Three quarks of masses 3/2, 3 and 15 with linear forces alone

In the 3D continuum (ħ = 1), with no exchange symmetry imposed, H = p₁²/3 + p₂²/6 + p₃²/30 + Σ rᵢⱼ. Bound the lowest energy E at zero total momentum.

Final and intermediate bounds are rounded outwards (lower ones down, upper ones up), with their coefficients rounded in the safe direction. Gaps come from the printed numbers.

1. Sharing the kinetic energy. Each of these momenta is conjugate to its pair's separation, and is squared using p₁ + p₂ + p₃ = 0:
k₁₂ = 0.6p₁ − 0.4p₂, k₁₂² = 0.6p₁² + 0.4p₂² − 0.24p₃²
k₁₃ = 3p₁/4 − p₃/4, k₁₃² = 3p₁²/4 − 3p₂²/16 + p₃²/4
k₂₃ = 2p₂/3 − p₃/3, k₂₃² = −2p₁²/9 + 2p₂²/3 + p₃²/3
The kinetic energy is at least 10k₁₂²/33 + 8k₁₃²/33 + 3k₂₃²/22, term by term:
p₁²: 0.6·(10/33) + (3/4)(8/33) − (2/9)(3/22) = 1/3
p₂²: 0.4·(10/33) − (3/16)(8/33) + (2/3)(3/22) = 1/6
p₃²: −0.24·(10/33) + (1/4)(8/33) + (1/3)(3/22) = 1/30

2. The pairs. H is at least the sum of three pair Hamiltonians, each its ak² plus its potential. If φu > 0 and Q = r(h − ε)(φu)/φ ≥ 0, then h ≥ ε, by Barta's inequality. The polynomial u is the series solution of Q = 0, cut off and rounded down.
As 10/33 ≥ 1/3.3, pair 12 is at least h/3.3, with h = −∇² + 3.3r.
ε = 5.04, φ = exp(−2.9r): Q = −ru″ − (2 − 5.8r)u′ + (5.8 − 13.45r + 3.3r²)u.
Then u = 1 + 2.9r + 3.365r² + 1.903r³ gives Q ≥ 0.01r² + 8.4603r³ − 14.491r⁴ + 6.2799r⁵ ≥ 0, as 14.491² ≤ 4·8.4603·6.2799.
As 8/33 ≥ 1/4.13, pair 13 is at least h/4.13, with h = −∇² + 4.13r.
ε = 5.85, φ = exp(−3.1r): Q = −ru″ − (2 − 6.2r)u′ + (6.2 − 15.46r + 4.13r²)u.
Then u = 1 + 3.1r + 3.83r² + 2.28r³ gives Q ≥ 0.082r² + 10.13r³ − 19.44r⁴ + 9.416r⁵ ≥ 0, as 19.44² ≤ 4·10.13·9.416.
As 3/22 ≥ 1/7.34, pair 23 is at least h/7.34, with h = −∇² + 7.34r.
ε = 8.59, φ = exp(−3.7r): Q = −ru″ − (2 − 7.4r)u′ + (7.4 − 22.28r + 7.34r²)u.
Then u = 1 + 3.7r + 5.41r² + 3.75r³ gives Q ≥ 0.02r + 0.006r² + 17.62r³ − 43.85r⁴ + 27.52r⁵ ≥ 0, as 43.85² ≤ 4·17.62·27.52.
So E ≥ 5.04/3.3 + 5.85/4.13 + 8.59/7.34 ≥ 4.114.

3. A Gaussian. Take ψ = exp(−(r₁₂² + 2r₁₃² + 3r₂₃²)/2), and read its coefficients as conductances, with Laplacian
L = [3, −1, −2; −1, 4, −3; −2, −3, 5].
With node 3 grounded, its inverse is [4, 1; 1, 3]/11.
The resistances Rᵢⱼ are 5 (12), 4 (13) and 3 (23), over 11. Each component of rᵢⱼ has the variance Rᵢⱼ/2, so ⟨r⟩ = 2√(R/π) and ⟨1/r⟩ = 2/√(πR), while ⟨pᵢ²⟩ = 3Lᵢᵢ/2. The kinetic energy is (3/4)(3/(3/2) + 4/3 + 5/15) = 11/4, and Σ⟨r⟩ = 2(√5 + √4 + √3)/√(11π) ≤ 2.0305.

4. The upper bound. Stretching that state by t gives ⟨H⟩ ≤ 11/(4t²) + 2.0305t. At t = 1.4, E ≤ 4.246.

Result: 4.114 ≤ E ≤ 4.246. The gap is 9.4% of the trial state's kinetic energy, (11/4)/1.4² ≈ 1.40. Exact pair levels, which guided each ε, would give 4.231, and a basis of Gaussians gives 4.236 (both uncertified).

Second case. With no exchange symmetry imposed, H = p₁²/3 + p₂²/6 + p₃²/30 + Σ (rᵢⱼ − 1/(10rᵢⱼ)).

1. Sharing the kinetic energy. As in the last case.

2. The pairs.
As 10/33 ≥ 1/3.3, pair 12 is at least h/3.3, with h = −∇² − 0.33/r + 3.3r.
ε = 4.62, φ = exp(−2.9r): Q = −ru″ − (2 − 5.8r)u′ + (5.47 − 13.03r + 3.3r²)u.
Then u = 1 + 2.73r + 2.95r² + 1.50r³ gives Q ≥ 0.01 + 0.0371r + 0.0846r² + 4.875r³ − 9.81r⁴ + 4.95r⁵ ≥ 0, as 9.81² ≤ 4·4.875·4.95.
As 8/33 ≥ 1/4.13, pair 13 is at least h/4.13, with h = −∇² − 0.413/r + 4.13r.
ε = 5.28, φ = exp(−3.1r): Q = −ru″ − (2 − 6.2r)u′ + (5.787 − 14.89r + 4.13r²)u.
Then u = 1 + 2.89r + 3.29r² + 1.74r³ gives Q ≥ 0.007 + 0.01243r + 0.05313r² + 5.380r³ − 12.33r⁴ + 7.186r⁵ ≥ 0, as 12.33² ≤ 4·5.380·7.186.
As 3/22 ≥ 1/7.34, pair 23 is at least h/7.34, with h = −∇² − 0.734/r + 7.34r.
ε = 7.40, φ = exp(−3.9r): Q = −ru″ − (2 − 7.8r)u′ + (7.066 − 22.61r + 7.34r²)u.
Then u = 1 + 3.533r + 4.985r² + 3.370r³ gives Q ≥ 0.001578r + 0.00888r² + 15.891r³ − 39.606r⁴ + 24.735r⁵ ≥ 0, as 39.606² ≤ 4·15.891·24.735.
So E ≥ 4.62/3.3 + 5.28/4.13 + 7.40/7.34 ≥ 3.686.

3. A Gaussian. Take ψ = exp(−(r₁₂² + 2r₁₃² + 3r₂₃²)/2), and read its coefficients as conductances, with Laplacian
L = [3, −1, −2; −1, 4, −3; −2, −3, 5].
With node 3 grounded, its inverse is [4, 1; 1, 3]/11.
The resistances Rᵢⱼ are 5 (12), 4 (13) and 3 (23), over 11. The kinetic energy is (3/4)(3/(3/2) + 4/3 + 5/15) = 11/4, Σ⟨1/r⟩ = 2√(11/π)·(1/√5 + 1/√4 + 1/√3) ≥ 5.7055, and Σ⟨r⟩ = 2(√5 + √4 + √3)/√(11π) ≤ 2.0305.

4. The upper bound. Stretching that state by t gives ⟨H⟩ ≤ 11/(4t²) + 2.0305t − 0.57055/t. At t = 1.33, E ≤ 3.827.

Result: 3.686 ≤ E ≤ 3.827. The gap is 9.1% of the trial state's kinetic energy, (11/4)/1.33² ≈ 1.55. Exact pair levels would give 3.796, and a basis of Gaussians gives 3.806 (both uncertified).